A Landau-level droplet of nine spin-polarized fermions at L = 65 with Gaussian repulsion: bounds from smaller clusters

Nine spin-polarized fermions in the plane are restricted to one Landau level, with orbitals of angular momentum 0, 1, 2, … and total angular momentum L = 65, which leaves 2,592 states. A pair of relative angular momentum m (odd) has the energy V_m = (1/2)^m, as for a Gaussian potential in the lowest level. Bound the least interaction energy E.

Bounds are rounded outwards (lower ones down, upper ones up), the certificate's constant down, and the first term of each S(x) up. Gaps come from the printed numbers.

The energy is Σ V_m n_m, where n_m ≥ 0 is the mean number of pairs with that m, so conditions on the n_m bound it from below. The m of the 36 pairs sum to 9/2 times the part of L that isn't in the centre of mass, so Σ m n_m ≤ 9·65/2 = 292.5, a mean m ≤ 65/8. The optimum, on the convex hull of V_m, is n₇ = 15.75 and n₉ = 20.25, with V₇ = 1/128 and V₉ = 1/512, so E ≥ 15.75·(1/128) + 20.25·(1/512) → 0.16.

The guiding-centre structure factor at wave number √x is a mean square. Averaged over directions, that says S(x) = 4.5 exp(x/2) + Σ n_m L_m(x) ≥ 0, with Laguerre's L_m. With the first term rounded up, that optimum has S(0.4) ≈ 5.5 + 15.75·(−0.458) + 20.25·(−0.492) ≈ −11.7. Imposing it at 19 points up to x = 5 gives 2.18, at n₁ ≈ 0.0337, n₃ ≈ 17.26, n₉ ≈ 5.82, n₁₁ ≈ 7.07 and n₁₉ ≈ 5.82 (rounded afterwards). The rounded certificate is V_m ≥ 0.3372 − 0.02163 m + 0.4498 L_m(0.5) + 0.05741 L_m(1.2) + 0.05813 L_m(1.5) for m = 1, 3, …, 65, so E ≥ 36·0.3372 − 0.02163·292.5 − 0.4498·5.78 − 0.05741·8.2 − 0.05813·9.53 ≥ 2.18.

Clusters give another bound. Let e_k(M) be the least energy of k particles with angular momentum M. Any k of the nine have the same energy per pair as the whole, and a mean internal M ≤ 65(k − 1)/8, so the lower convex hull of e_k over all M ≤ 65 bounds that energy. Only M near the mean are listed, but the hull also takes in the others, bounded by diagonalization or by the hull for k − 1.
k = 3, mean M ≤ 65/4: for M = 12 to 21, e₃ ≥ 0.0885, 0.0885, 0.0885, 0.0354, 0.0354, 0.0354, 0.0145, 0.0145, 0.0145, 0.0058. The hull rests on M = 15 and 18, so E ≥ (36/3)·[(7/12)·0.0354 + (5/12)·0.0145] ≥ 0.32.
k = 4, mean M ≤ 195/8: for M = 20 to 29, e₄ ≥ 0.3109, 0.2966, 0.1796, 0.1796, 0.1768, 0.1768, 0.0975, 0.0975, 0.0971, 0.0971. The hull rests on M = 22 and 26, so E ≥ (36/6)·[(13/32)·0.1796 + (19/32)·0.0975] ≥ 0.78.
k = 5, mean M ≤ 65/2: for M = 28 to 37, e₅ ≥ 0.7013, 0.6647, 0.4451, 0.4451, 0.4282, 0.4114, 0.3599, 0.3035, 0.3035, 0.2805. The hull rests on M = 30 and 35, so E ≥ (36/10)·[(1/2)·0.4451 + (1/2)·0.3035] ≥ 1.34.

From above, the best single configuration, in the orbitals 0, 1, 6, 7, 8, 9, 10, 11, 13, has n₁, n₃, …, n₁₅ ≈ 5.31, 6.48, 5.67, 4.45, 2.94, 2.04, 2.15, 2.29 and, from all its unrounded n_m, E ≤ 3.69. Diagonalization gives 3.74, 8.54, 5.50, 3.64, 3.02, 2.69, 2.39, 2.00 and E ≤ 3.15, with one unit of L in the centre of mass.
bound | largest matrix | E ≥ | gap/3.15 | time
pairs | 1 | 0.16 | 95% | –
pairs and S(x) | 1 | 2.18 | 31% | 90 ms
k = 3 | 37 | 0.32 | 90% | 20 ms
k = 4 | 249 | 0.78 | 75% | 90 ms
k = 5 | 1469 | 1.34 | 57% | 3 s

For L = 62 to 67, the best of these methods, rerun at each L (reaching k = 5, 5, 5, 5, 4 and 4, with clusters capped at 1,600 states), put E in [2.48, 3.51], [2.38, 3.34], [2.28, 3.15], [2.18, 3.15], [2.10, 3.09], [2.02, 3.09].